Energy bounds for the spin-3/2 Ising–XX chain with random bonds

An infinite chain has spins Sₙ of length 3/2 (ħ = 1). A bond of type A adds SᶻₙSᶻₙ₊₁ to H, and one of type B adds 0.5 (SˣₙSˣₙ₊₁ + SʸₙSʸₙ₊₁). Each bond is independently A with probability 3/4. Bound the ground-state energy per site, e.

Bounds are rounded outwards (lower ones down, upper ones up). Gaps come from the printed bounds.

Share each term equally among the windows of three spins that hold it. H is the sum of the windows' operators, so e is at least the mean of their lowest levels.

bonds | frequency | operator | lowest level
AA | 9/16 | 0.5 Sᶻ₁Sᶻ₂ + 0.5 Sᶻ₂Sᶻ₃ | −2.25
AB | 3/16 | 0.5 Sᶻ₁Sᶻ₂ + 0.25 (Sˣ₂Sˣ₃ + Sʸ₂Sʸ₃) | −(3 + 2√15)/8 ≈ −1.3432
BA | 3/16 | 0.25 (Sˣ₁Sˣ₂ + Sʸ₁Sʸ₂) + 0.5 Sᶻ₂Sᶻ₃ | −(3 + 2√15)/8 ≈ −1.3432
BB | 1/16 | 0.25 (Sˣ₁Sˣ₂ + Sʸ₁Sʸ₂) + 0.25 (Sˣ₂Sˣ₃ + Sʸ₂Sʸ₃) | −1.2721

So e ≥ −1.8489.

On four spins equal shares give −1.8256. Shares may depend on the word, if they still add up along the chain. These optimized and rounded ones do better:

bonds | frequency | operator | lowest level
AAA | 27/64 | Sᶻ₂Sᶻ₃ | −2.25
AAB | 9/64 | 0.7 Sᶻ₂Sᶻ₃ + 0.15 (Sˣ₃Sˣ₄ + Sʸ₃Sʸ₄) | −(21 + 6√55)/40 ≈ −1.6374
ABA | 9/64 | 0.3 Sᶻ₁Sᶻ₂ + 0.2 (Sˣ₂Sˣ₃ + Sʸ₂Sʸ₃) + 0.3 Sᶻ₃Sᶻ₄ | −1.4486
ABB | 3/64 | 0.3 Sᶻ₁Sᶻ₂ + 0.3 (Sˣ₂Sˣ₃ + Sʸ₂Sʸ₃) + 0.05 (Sˣ₃Sˣ₄ + Sʸ₃Sʸ₄) | −1.1839
BAA | 9/64 | 0.15 (Sˣ₁Sˣ₂ + Sʸ₁Sʸ₂) + 0.7 Sᶻ₂Sᶻ₃ | −(21 + 6√55)/40 ≈ −1.6374
BAB | 3/64 | 0.15 (Sˣ₁Sˣ₂ + Sʸ₁Sʸ₂) + 0.4 Sᶻ₂Sᶻ₃ + 0.15 (Sˣ₃Sˣ₄ + Sʸ₃Sʸ₄) | −1.1223
BBA | 3/64 | 0.05 (Sˣ₁Sˣ₂ + Sʸ₁Sʸ₂) + 0.3 (Sˣ₂Sˣ₃ + Sʸ₂Sʸ₃) + 0.3 Sᶻ₃Sᶻ₄ | −1.1839
BBB | 1/64 | 0.05 (Sˣ₁Sˣ₂ + Sʸ₁Sʸ₂) + 0.4 (Sˣ₂Sˣ₃ + Sʸ₂Sʸ₃) + 0.05 (Sˣ₃Sˣ₄ + Sʸ₃Sʸ₄) | −1.2807

So e ≥ −1.7971.

From above, cut the chain into blocks in symmetrized ground states, so that cut bonds average to zero. For example, open blocks have ground energies −2.250 for A, −1.401 for B, −6.750 for AAA, −4.936 for AAB, −4.686 for ABA, −3.967 for ABB, −3.214 for BAB and −3.777 for BBB. Cuts chosen from left to right, each after seeing the bonds of the longest allowed block and the next bond, give e ≤ −1.018 for blocks of up to 2 spins, −1.472 for 4 and −1.616 for 6.

In the optimized lower bounds below, each window may pass to the next any operator on their common spins, which can beat the shares printed above. A gap is the distance to −1.616, as a fraction of |e| ≈ 1.616.

spins | words | equal shares | gap | optimized | gap | time
3 | 4 | −1.8489 | 14% | −1.804 | 12% | 0.7 s
4 | 8 | −1.8256 | 13% | −1.776 | 9.9% | 6 s

Hence −1.776 ≤ e ≤ −1.616. The lower bound comes from the optimized windows of four spins in this table, by a separate certificate that is not printed. As an uncertified estimate, a matrix-product state on a typical sample of 1500 bonds has −1.772 per site.